Lowest energy at 2 flux quanta per cell in a rectangular lattice with plane group pm

A spinless charge in the infinite plane has H = (−i∇ − A)² + V, with

V = 0.05 C₁ − 0.05 C₂ + 0.1 C₃
C₁ = cos x
C₂ = sin y
C₃ = cos x cos y

The coordinates are the phases bᵢ·r of the cell's reciprocal basis, so ∇² = ∂x² + 2∂y², with energies in units of ħ²b₁²/2m. Reciprocal vectors G = (h, j) have integer entries, and |G|² = h² + 2j². Lengths are in units of 1/b₁. The field B = curl A is uniform, and B times the cell's area is 2π × 2. Bound the bottom E₀ of the spectrum.

Bounds are rounded outwards (lower ones down, upper ones up) unless marked ≈, and the factors exp(−X/2) and √(1 − exp(−X)) below are rounded up. Percentages come from the printed numbers.

The cell's area is 4π²/√2, so B ≈ 0.45015816, and without V the Landau levels are (2n + 1)B. Term by term V ≥ −(0.05×1 + 0.05×1 + 0.1×1) = −0.2, and subdividing the cell proves V ≥ v = −0.162. Hence E₀ ≥ B + v ≥ 0.2881. By the diamagnetic inequality, E₀ is also at least its value with no field, which plane waves put above −0.0028. To mix the two, let K = (−i∇ − A)² ≥ B and write H = 0.9K + (0.1K + V). The bracket is at least the bottom of −0.1∇² + V, which plane waves put above −0.0269. So E₀ ≥ 0.9B − 0.0269 ≥ 0.3782, better than either.

Let P project on the lowest Landau level. It turns a wave exp(iG·r) into exp(−X/2) times a unitary, with X = |G|²/2B. These are the waves of V and V²:

wave | G² | sum of coefficients' sizes ≤ | X | exp(−X/2) ≤
C₁ | 1 | 1 | 1.1107 | 0.574
C₂ | 2 | 1 | 2.221 | 0.330
C₃ | 3 | 1 | 3.3322 | 0.189
C₄ = cos y | 2 | 1 | 2.22 | 0.330
C₅ = cos x sin y | 3 | 1 | 3.3322 | 0.189
C₆ = cos 2x | 4 | 1 | 4.44 | 0.109
C₇ = cos 2x cos y | 6 | 1 | 6.66 | 0.036
C₈ = cos 2y | 8 | 1 | 8.89 | 0.012
C₉ = cos x sin 2y | 9 | 1 | 10.0 | 0.007
C₁₀ = cos 2x cos 2y | 12 | 1 | 13.3 | 0.002

So ‖PVP‖ ≤ 0.05×0.574 + 0.05×0.33 + 0.1×0.189 = 0.0641. Each wave leaks out of the level with amplitude √(1 − exp(−X)), so the squared coupling to higher levels is at most (0.05×0.819 + 0.05×0.945 + 0.1×0.982)² ≤ 0.03475. It's also at most ‖PV²P‖, and
V² = 0.005 + 0.005 C₄ − 0.005 C₅ + 0.00375 C₆ + 0.005 C₇ + 0.00125 C₈ − 0.005 C₉ + 0.0025 C₁₀
makes that at most 0.005 + 0.005×0.33 + 0.005×0.189 + 0.00375×0.109 + 0.005×0.036 + 0.00125×0.012 + 0.005×0.007 + 0.0025×0.002 ≤ 0.00824. The two blocks of H are at least B − 0.0641 ≥ 0.38605 and 3B + v ≥ 1.18847. The 2×2 matrix with that diagonal and squared coupling 0.00824 gives E₀ ≥ 0.3759, which is no improvement. From above, the level's Gaussian state damps each wave by exp(−X). Centred at (1, 1/3)π, where C₁ ≈ −1.000, C₂ ≈ 0.866 and C₃ ≈ −0.500, it gives E₀ ≤ 0.4273.

The unitaries for (1, 0) and (0, 1) commute up to exp(±2πi × 1/2), so they reduce to 2×2 clock and shift matrices, times phases exp(iθ₁) and exp(iθ₂). Now let P keep N levels. At each θ, Ritz's method gives an upper bound. Any E < (2N + 1)B + v is a lower one if no eigenvalue falls below it on subtracting [PV²P − (PVP)²]/[(2N + 1)B + v − E] (Schur). The best state's energy is stationary in θ, so a grid of half-spacing δ misses it by at most ½Σ|V(G)|(|h| + |j|)²δ² ≈ 0.250δ², an allowance that the lower bounds include.

N | (2N + 1)B + v | E₀ ≥ | E₀ ≤ | width/(B − E₀) | allowance for θ | time
1 | 1.19 | 0.4114 | 0.4171 | 16% | 2.4×10⁻⁵ | 0.4 s
2 | 2.09 | 0.4142 | 0.4166 | 6.8% | 2.4×10⁻⁵ | 0.4 s
4 | 3.89 | 0.41502 | 0.41523 | 0.60% | 2.6×10⁻⁶ | 0.6 s
8 | 7.49 | 0.4150709 | 0.4150775 | 0.019% | 2.6×10⁻⁶ | 0.8 s
32 | 29.10 | 0.4150714 | 0.4150741 | 0.0077% | 2.6×10⁻⁶ | 3.9 s

So 0.4150714 ≤ E₀ ≤ 0.4150741, and the lattice lowers the energy by between 0.0350840 and 0.0350868. The lowest level's upper bound alone finds 94% of the proved 0.0350840. At other fields:

flux quanta | B | E₀ | B − E₀
0 | 0 | [−0.0028, −0.0027] | [0.0027, 0.0028]
1 | 0.22508 | [0.2002, 0.2004] | [0.0246, 0.0249]
2 | 0.45015816 | [0.4150714, 0.4150741] | [0.0350840, 0.0350868]
4 | 0.90032 | [0.8420, 0.8422] | [0.0581, 0.0584]